Three lower bounds compared for a linear rotor in an axial field

(a) A linear rotor has H = L² + V with V = cos²θ − 2 cos³θ, in units of its rotational constant. E₀ is its lowest energy with L_z = 1. Bound E₀ by a solvable potential, by a factorization and by Temple's inequality.
(b) As in (a), with V = 16 cos²θ − 2 cos³θ.

Bounds are rounded outwards (lower ones down, upper ones up), and energy variances are rounded up. Gaps, percentages and ratios of misses come from the rounded numbers as printed.

(a) Writing ψ = f(θ) sin θ e^(iϕ) turns H into −∇² + V on f, where ∇²f = f″ + 3f′ cot θ, with weight sin³θ, and V gains the constant 2. With c = cos θ ∈ [−1, 1] and the constant 2 included, V = −2c³ + c² + 2.

Without V, level n is n(n + 3). Since
  V − 1 = −2c³ + c² + 1 = (1 − c)[2(c + 1/4)² + 7/8] ≥ 0
min–max gives E₀ ≥ 1.

For real W(θ), integrating ‖f′ + Wf‖² by parts gives H = A†A + U, with A = d/dθ + W and U = V + div W − W², where div W = W′ + 3W cot θ. As A†A ≥ 0, E₀ ≥ inf U, and a number lies under U if the difference can be written with no negative term. With W = ac² sin θ, U = a²c⁶ − a²c⁴ + (6a − 2)c³ + c² − 2ac + 2, and inf U is largest near a = 0.233. For W = (c²/4) sin θ,
  div W = 3c³/2 − c/2 and W² = c⁴/16 − c⁶/16
  U = c⁶/16 − c⁴/16 − c³/2 + c² − c/2 + 2
  U − 23/12 = c⁶/16 − c⁴/16 − c³/2 + c² − c/2 + 1/12 = (c − 1/3)²[(1/16)c²(c + 1/3)² + (1 − c)(7c/144 + 251/432) + 89/1296] + (65/5832 − 5c/648) ≥ 0
so E₀ ≥ 23/12 > 1.9166.

Let E₁ be the next level in this sector. Without V, level n is n(n + 3). Since
  V − 1 = −2c³ + c² + 1 = (1 − c)[2(c + 1/4)² + 7/8] ≥ 0
min–max gives E₁ ≥ 4 + 1 = 5. If E₁ ≥ ρ, then (H − E₀)(H − ρ) ≥ 0, so a state of mean energy η < ρ and variance σ² gives Temple's bounds η − σ²/(ρ − η) ≤ E₀ ≤ η.

For f = 1 + c/8 − c²/8, (H − 2)f = c⁵/4 − 3c⁴/8 − 15c³/8 − c²/4 + c/2 + 1/4. Averaging over the normalized measure, ⟨cⁿ⁺²⟩/⟨cⁿ⟩ = (n + 1)/(n + 5) and odd moments vanish, so ⟨c²⟩ = 1/5, ⟨c⁴⟩ = 3/35, ⟨c⁶⟩ = 1/21, ⟨c⁸⟩ = 1/33 and ⟨c¹⁰⟩ = 3/143. Then
  ‖f‖² = ⟨c⁴/64 − c³/32 − 15c²/64 + c/4 + 1⟩ = 3/2240 − 3/64 + 1 = 1069/1120
  (f, (H − 2)f) = ⟨−c⁷/32 + 5c⁶/64 + 7c⁵/16 − 37c⁴/64 − 63c³/32 − 7c²/32 + 17c/32 + 1/4⟩ = 5/1344 − 111/2240 − 7/160 + 1/4 = 77/480
  ‖(H − 2)f‖² = ⟨c¹⁰/16 − 3c⁹/16 − 51c⁸/64 + 41c⁷/32 + 253c⁶/64 + 11c⁵/16 − 2c⁴ − 19c³/16 + c²/8 + c/4 + 1/16⟩ = 3/2288 − 17/704 + 253/1344 − 6/35 + 1/40 + 1/16 = 3559/43680
so η = 2 + (77/480)/(1069/1120) = 6953/3207 and σ² = (3559/43680)/(1069/1120) − (539/3207)² < 0.0572. Thus E₀ ≥ 6953/3207 − 0.0572/(5 − 6953/3207) > 2.1478.

So 2.1478 ≤ E₀ ≤ 2.1681, a gap of 0.64% of the height above the bottom of the well (3.16). Numerically (uncertified) E₀ ≈ 2.16140. On the same scale the lower bounds 1.0000, 1.9166 and 2.1478 miss it by 37%, 7.7% and 0.43%, and the upper by 0.21%. Here Temple's inequality comes 0.2448/0.0136 = 18 times closer than the factorization.

(b) With c = cos θ ∈ [−1, 1] and the constant 2 included, V = −2c³ + 16c² + 2.

Without V, level n is n(n + 3). Since
  V − 2 = 16c² − 2c³ = c²(16 − 2c) ≥ 0
min–max gives E₀ ≥ 2.

With W = (kc² + bc + a) sin θ, U = k²c⁶ + 2bkc⁵ + (2ak + b² − k²)c⁴ + (2ab − 2bk + 6k − 2)c³ + (a² − 2ak − b² + 5b + 16)c² + (−2ab + 4a − 2k)c − a² − b + 2, and inf U is largest near a = 0.0485, b = −2.34 and k = 0.199. For W = (c²/3 − 7c/3 + 1/15) sin θ,
  div W = 2c³ − 35c²/3 − 2c/5 + 7/3 and W² = −c⁶/9 + 14c⁵/9 − 242c⁴/45 − 56c³/45 + 1234c²/225 − 14c/45 + 1/225
  U = c⁶/9 − 14c⁵/9 + 242c⁴/45 + 56c³/45 − 259c²/225 − 4c/45 + 974/225
  U − 106/25 = (c − 3/10)²[(c + 2/5)²[(1 − c)(22/15 − c/9) + 36709/13980] + (85264/52425)(c + 187/584)²] + (1/16)(c + 1/3)² + (1801/225000 − 743c/225000) ≥ 0
so E₀ ≥ 106/25 = 4.24.

Without V, level n is n(n + 3). Since
  V − 2 = 16c² − 2c³ = c²(16 − 2c) ≥ 0
min–max gives E₁ ≥ 4 + 2 = 6.

For f = 1 − 3c²/4, (H − 4)f = 3c⁵/2 − 12c⁴ − 2c³ + 10c² − 1/2. Averaging over the normalized measure, ⟨cⁿ⁺²⟩/⟨cⁿ⟩ = (n + 1)/(n + 5) and odd moments vanish, so ⟨c²⟩ = 1/5, ⟨c⁴⟩ = 3/35, ⟨c⁶⟩ = 1/21, ⟨c⁸⟩ = 1/33 and ⟨c¹⁰⟩ = 3/143. Then
  ‖f‖² = ⟨9c⁴/16 − 3c²/2 + 1⟩ = 27/560 − 3/10 + 1 = 419/560
  (f, (H − 4)f) = ⟨−9c⁷/8 + 9c⁶ + 3c⁵ − 39c⁴/2 − 2c³ + 83c²/8 − 1/2⟩ = 3/7 − 117/70 + 83/40 − 1/2 = 93/280
  ‖(H − 4)f‖² = ⟨9c¹⁰/4 − 36c⁹ + 138c⁸ + 78c⁷ − 236c⁶ − 83c⁵/2 + 112c⁴ + 2c³ − 10c² + 1/4⟩ = 27/572 + 46/11 − 236/21 + 48/5 − 2 + 1/4 = 25253/30030
so η = 4 + (93/280)/(419/560) = 1862/419 and σ² = (25253/30030)/(419/560) − (186/419)² < 0.927. Thus E₀ ≥ 1862/419 − 0.927/(6 − 1862/419) > 3.848.

So 4.240 ≤ E₀ ≤ 4.444, a gap of 4.6% of the height above the bottom of the well. Numerically (uncertified) E₀ ≈ 4.3930. On the same scale the lower bounds 2.000, 4.240 and 3.848 miss it by 54%, 3.5% and 12%, and the upper by 1.2%. Here the factorization comes 0.545/0.153 ≈ 3.6 times closer than Temple's inequality.